Rydberg blockade on a 17-site patch of the square lattice, at detuning Δ = 1.5

17 atoms sit on a square grid of spacing 1 (dots are empty):
  .  1  .  2  .
  3  4  5  6  7
  .  8  9 10  .
 11 12 13 14 15
  . 16  . 17  .
A radius of 1.2 blockades 20 pairs: 1–4, 2–6, 3–4, 4–5, 4–8, 5–6, 5–9, 6–7, 6–10, 8–9, 8–12, 9–10, 9–13, 10–14, 11–12, 12–13, 12–16, 13–14, 14–15, 14–17. No such pair may be doubly excited. In units of half the Rabi frequency, H = −Σ σˣᵢ − Δk on the allowed configurations, where k counts excited atoms and Δ = 1.5. Bound the lowest energy E₀.

Bounds, including those on Hψ/ψ, ⟨k⟩ and the cliques' levels, are rounded outwards (lower ones down, upper ones up). Widths come from the printed bounds.

Keeping the blockade only inside the cliques {1,4}, {2,6}, {3}, {5,9}, {7}, {8}, {10}, {11,12}, {13}, {14,15}, {16}, {17} enlarges the space, which can only lower the energy. Each clique is then a superatom whose drive grows as √size, with lowest level −(1.5 + √(2.25 + 4×2))/2 > −2.351 and −(1.5 + √(2.25 + 4×1))/2 = −2, so E₀ ≥ −5×2.351 − 7×2 = −25.755.

Off-diagonal elements are ≤ 0, so E₀ ≥ min Hψ/ψ for any ψ > 0 (Barta). The N(k) configurations with k excitations leave at most F(k) atoms free to be excited. Take ψ = 1.52ᵏ. Then Hψ/ψ (last column) is lowest for an excited set that leaves the most free:
k | N | such a set | its free atoms | F | −k/1.52 − 1.5k − 1.52F ≥
0 | 1 | {} | {1…17} | 17 | −25.84
1 | 17 | {1} | {2,3,5…17} | 15 | −24.96
2 | 116 | {1,3} | {2,5…17} | 14 | −25.6
3 | 422 | {1,2,3} | {5,7…17} | 12 | −24.72
4 | 924 | {1,2,3,7} | {5,8…17} | 11 | −25.36
5 | 1319 | {1,2,3,5,7} | {8,10…17} | 9 | −24.47
6 | 1314 | {1,2,3,7,11,16} | {5,8,9,10,13,14,15,17} | 8 | −25.11
7 | 966 | {1,2,3,5,7,8,11} | {10,13…17} | 6 | −24.23
8 | 539 | {1,2,3,5,7,8,11,16} | {10,13,14,15,17} | 5 | −24.87
9 | 225 | {1,2,3,5,7,8,10,11,13} | {15,16,17} | 3 | −23.99
10 | 66 | {1,2,3,5,7,8,10,11,13,15} | {16,17} | 2 | −24.62
11 | 12 | {1,2,3,5,7,8,10,11,13,15,16} | {17} | 1 | −25.26
12 | 1 | {1,2,3,5,7,8,10,11,13,15,16,17} | {} | 0 | −25.9
So this ψ gives E₀ ≥ −25.90. From above, ψ = 2.2ᵏ weights the rows by N×4.84ᵏ, mostly k = 6 (1.0%), k = 7 (3.7%), k = 8 (10.1%), k = 9 (20.3%), k = 10 (28.9%), k = 11 (25.4%) and k = 12 (10.3%). The unrounded weights give ⟨k⟩ ≥ 9.8876, so E₀ ≤ −(1.5 + 2/2.2)⟨k⟩ ≤ −23.82.

Now let ψ be any function of k. Barta gives E₀ ≥ −24.57 if every ratio r(k) = ψ(k+1)/ψ(k) has F(k)r(k) ≤ 24.57 − 1.5k − k/r(k−1). Rounding each down:
  r(0) = 24.57/17 → 1.445
  r(1) = (24.57 − 1.5 − 1/1.445)/15 → 1.491
  r(2) = (24.57 − 3 − 2/1.491)/14 → 1.444
  r(3) = (24.57 − 4.5 − 3/1.444)/12 → 1.499
  r(4) = (24.57 − 6 − 4/1.499)/11 → 1.445
  r(5) = (24.57 − 7.5 − 5/1.445)/9 → 1.512
  r(6) = (24.57 − 9 − 6/1.512)/8 → 1.45
  r(7) = (24.57 − 10.5 − 7/1.45)/6 → 1.54
  r(8) = (24.57 − 12 − 8/1.54)/5 → 1.475
  r(9) = (24.57 − 13.5 − 9/1.475)/3 → 1.656
  r(10) = (24.57 − 15 − 10/1.656)/2 → 1.765
  r(11) = (24.57 − 16.5 − 11/1.765)/1 → 1.837
and finally 24.57 − 18 − 12/1.837 ≈ 0.038 ≥ 0. This is a tridiagonal eigenproblem with squared off-diagonals (k+1)F(k) = 17, 30, 42, 48, 55, 54, 56, 48, 45, 30, 22, 12. Rayleigh's upper bound replaces F(k) by its mean (k+1)N(k+1)/N(k), giving 17, 2²×116/17 ≈ 27.3, 3²×422/116 ≈ 32.7, 4²×924/422 ≈ 35.0, 5²×1319/924 ≈ 35.7, 6²×1314/1319 ≈ 35.9, 7²×966/1314 ≈ 36.0, 8²×539/966 ≈ 35.7, 9²×225/539 ≈ 33.8, 10²×66/225 ≈ 29.3, 11²×12/66 ≈ 22.0, 12²×1/12 ≈ 12.0.

Or each excited atom brings its own factor:
atoms | neighbours | factor | true occupation ≈
1, 2, 3, 7, 11, 15, 16, 17 | 1: {4} | 1.9 | 0.80
5, 8, 10, 13 | 5: {4,6,9} | 1.9 | 0.80
4, 6, 12, 14 | 4: {1,3,5,8} | 0.3 | <0.0001
9 | 9: {5,8,10,13} | 0.3 | <0.0001
Of the 5922 configurations, none is worse than the first of these three:
  {1,2,3,5,7,8,10,11,13,15,16,17} excited, none free: −18 − 12/1.9 ≥ −24.316
  none excited, all free: −12×1.9 − 5×0.3 ≥ −24.300
  {1,3} excited, {2,5…17} free: −3 − 2/1.9 − 10×1.9 − 4×0.3 ≥ −24.253
So E₀ ≥ −24.316, against −25.90 with one factor.

Barta's and Rayleigh's bounds, each optimized separately, with parameters counted after symmetry and widths relative to the 6.0012 that driving provably gains below −18:
  ψ(k), from the two tridiagonal eigenvalues (12 parameters): [−24.5679, −23.8292], 12%
  a factor per excited atom (4 parameters): [−24.3097, −24.0012], 5.1%
  × a function of k (15 parameters): [−24.0751, −24.0012], 1.2%
  × a factor per free atom (18 parameters, 0.1 s): [−24.0069, −24.0012], 0.095%
  × pair factors at distance 2 in the blockade graph (24 parameters, 0.2 s): [−24.0037, −24.0012], 0.042%
  eigenvector (all 5922 configurations): [−24.0013, −24.0012]

Eigenvectors also give E₀ ≥ −21.6537 at Δ = 1.25 and −26.4459 at 1.75. By concavity in Δ, the ground state's ⟨k⟩ lies between 4(24.0012 − 21.6537) = 9.39 and 4(26.4459 − 24.0012) = 9.7788.